A bulk donor with uniaxial chiral spin–orbit coupling, in a Zeeman field

In effective atomic units, H = ½p² + 0.6(σ_xp_x + σ_yp_y) + σ_zp_z − ½σ_z − 1/r, with Pauli matrices σ. Enclose E, the lowest level with J_z = L_z + σ_z/2 = 3/2, in the 3D continuum.

Bounds are rounded outwards (lower ones down, upper ones up). Gaps and percentages come from the printed numbers.

Without the attraction, H₀ has the lowest band ½p² − √((0.6p_x)² + (0.6p_y)² + (p_z − 0.5)²). At its minimum the spin lies along the field, and the energy is E₀ = −1²/2 − 0.5 = −1.

Absorbing the coupling into a matrix gauge field costs at most (0.36 + 0.36 + 1)/2, so the diamagnetic inequality gives E ≥ −0.5 − 0.86 − 0.5 = −1.86. Giving 0.165p² to the attraction puts its lowest level in this sector, n = 2, at −0.125/0.33. Then the band of H₀ − 0.165p² starts at −1²/1.34 − 0.5 = −167/134. Together, E ≥ −1.6251. From above, the trial function r e^(−λr) with nℓ, m, spin = 2p, 1, ↑ has ⟨H⟩ = 0.5λ² − 0.5λ − 0.5, and λ = 0.5 gives E ≤ −0.625.

To prove E ≥ ε, show that H − ε has no negative eigenvalue. For a share t of the kinetic energy, write H − ε = [t(p² + λ²)/2 − 1/r] + W. The bracket is diagonal in the Sturmians, which are Coulomb functions with the common exponent λ and ⟨1/r⟩ = 1, here times i^ℓ. Its entries are tλn − 1, with n = radial nodes + ℓ + 1, so only the first few are negative. If W ≥ 0, then W ≥ WP(PWP)⁻¹PW for any projector P (Aronszajn), and with P on a few Sturmians that leaves a finite matrix. For one function φ, with w = ⟨s, Wφ⟩ on each Sturmian s, the determinant changes sign, so that one negative eigenvalue is lifted, if ⟨φ, Wφ⟩ + Σw²/(tλn − 1) < 0. Sturmians left out of a table have w = 0.

Take t = 0.3, λ = 1.3 and ε = −1.47. Then the band of H₀ − 0.15p² starts at −1²/1.4 − 0.5 = −17/14. That is at least ε + tλ²/2 = −1.2165, so W ≥ 0. For the single Sturmian φ with nℓ, m, spin = 2p, 1, ↑,
  Wφ = [1.82/r + 0.625 + 0.6(σ_xp_x + σ_yp_y) + σ_zp_z − ½σ_z]φ.
The table has each operator's element between s and φ at λ = 1. By scaling, w is their sum with the weights 0.625/1.3 ≈ 0.48077, 0.6, 1 and −0.5/1.3 ≈ −0.38462, plus 1.82 for s = φ.
s (nℓ, m, spin) | overlap | σ_xp_x + σ_yp_y | σ_zp_z | σ_z | w | tλn − 1 | w²/(tλn − 1)
2p, 1, ↑ | 2 | 0 | 0 | 2 | 2.012 | −0.22 | −18.40
3p, 1, ↑ | −1 | 0 | 0 | −1 | −0.09615 | 0.17 | 0.05438
3d, 2, ↓ | 0 | −2 | 0 | 0 | −1.200 | 0.17 | 8.471
3d, 1, ↑ | 0 | 0 | 1 | 0 | 1.000 | 0.17 | 5.882
The last column and ⟨φ, Wφ⟩ = 2.012 add up to −2.0 < 0. That lifts the bracket's only negative entry, so E ≥ −1.47.

Now P takes all Sturmians with n ≤ N. The upper bound is Rayleigh–Ritz's in the same shells, with its own λ, and both are checked in interval arithmetic.
N | functions | λ | t | lower | upper | gap/binding | seconds, given λ
2 | 1 | 1.4 | 0.28 | −1.47 | −0.62 | 5.5 | 0.009
3 | 4 | 1.3 | 0.23 | −1.35 | −0.93 | 2.7 | 0.009
4 | 9 | 1.3 | 0.19 | −1.28 | −1.04 | 1.6 | 0.01
6 | 25 | 1.3 | 0.14 | −1.202 | −1.127 | 0.49 | 0.01
8 | 49 | 1.3 | 0.12 | −1.170 | −1.1474 | 0.15 | 0.01
11 | 100 | 1.3 | 0.11 | −1.1554 | −1.15341 | 0.013 | 0.02
15 | 196 | 1.3 | 0.109 | −1.154136 | −1.154081 | 3.6e-4 | 0.08
21 | 400 | 1.3 | 0.109 | −1.154105426 | −1.154105240 | 1.2e-6 | 0.3
26 | 625 | 1.3 | 0.1 | −1.1541053349 | −1.1541053331 | 1.2e-8 | 0.5
The binding energy obeys 0.1541053331 ≤ E₀ − E ≤ 0.1541053349, and relative gaps use its lower end. The earlier lower bounds fall short of the best upper one by 458% (diamagnetic inequality), 306% (shared kinetic energy) and 205% (one-function projection).

Perturbation theory from −1/8 adds −0.5 at first order, and −1.22 (ℓ = 2) at second order. Its total, −1.845, is below the best lower bound by 448% of the binding energy.

Keeping only the lowest angular momenta, at N = 15 and the same λ, with t searched afresh:
max ℓ | its weight in ψ at N = 26 (uncertified) | lower | upper
1 | 0.1329 | −1.47 | −0.62
2 | 0.2499 | −1.35 | −0.94
3 | 0.2402 | −1.28 | −1.060
4 | 0.1716 | −1.231 | −1.110
5 | 0.1026 | −1.200 | −1.133

The best Ritz function's moments (uncertified), with the first trial's in brackets, are ⟨1/r⟩ ≈ 0.306 (0.250), ⟨r⟩ ≈ 4.07 (5.00), ⟨σ_xp_x + σ_yp_y⟩ ≈ −0.119 (0), ⟨σ_zp_z⟩ ≈ −0.955 (0) and ⟨σ_z⟩ ≈ 0.976 (1.00).

Other levels, bounded the same way:
sector | level | lower | upper | level − E ≥ | ≤
J_z = 1/2 | 1 | −1.57539 | −1.57538 | −0.42129 | −0.42127
J_z = −1/2 | 1 | −1.16553 | −1.16552 | −0.01143 | −0.01141
J_z = −3/2 | 1 | −1.07121 | −1.07069 | 0.08289 | 0.08342

The sector's lowest level of H + gσ_z is concave in g, and its slope is the mean ⟨σ_z⟩. So the chords between lower bounds at ±g and E ≤ −1.1541053331 enclose that mean.
g | lower at g | lower at −g | mean ≥ | ≤
0.1 | −1.0567829070 | −1.2518609999 | 0.9732 | 0.9776
0.01 | −1.1443515750 | −1.1638633872 | 0.97537 | 0.97581
0.002 | −1.1521542357 | −1.1560566058 | 0.975548 | 0.975637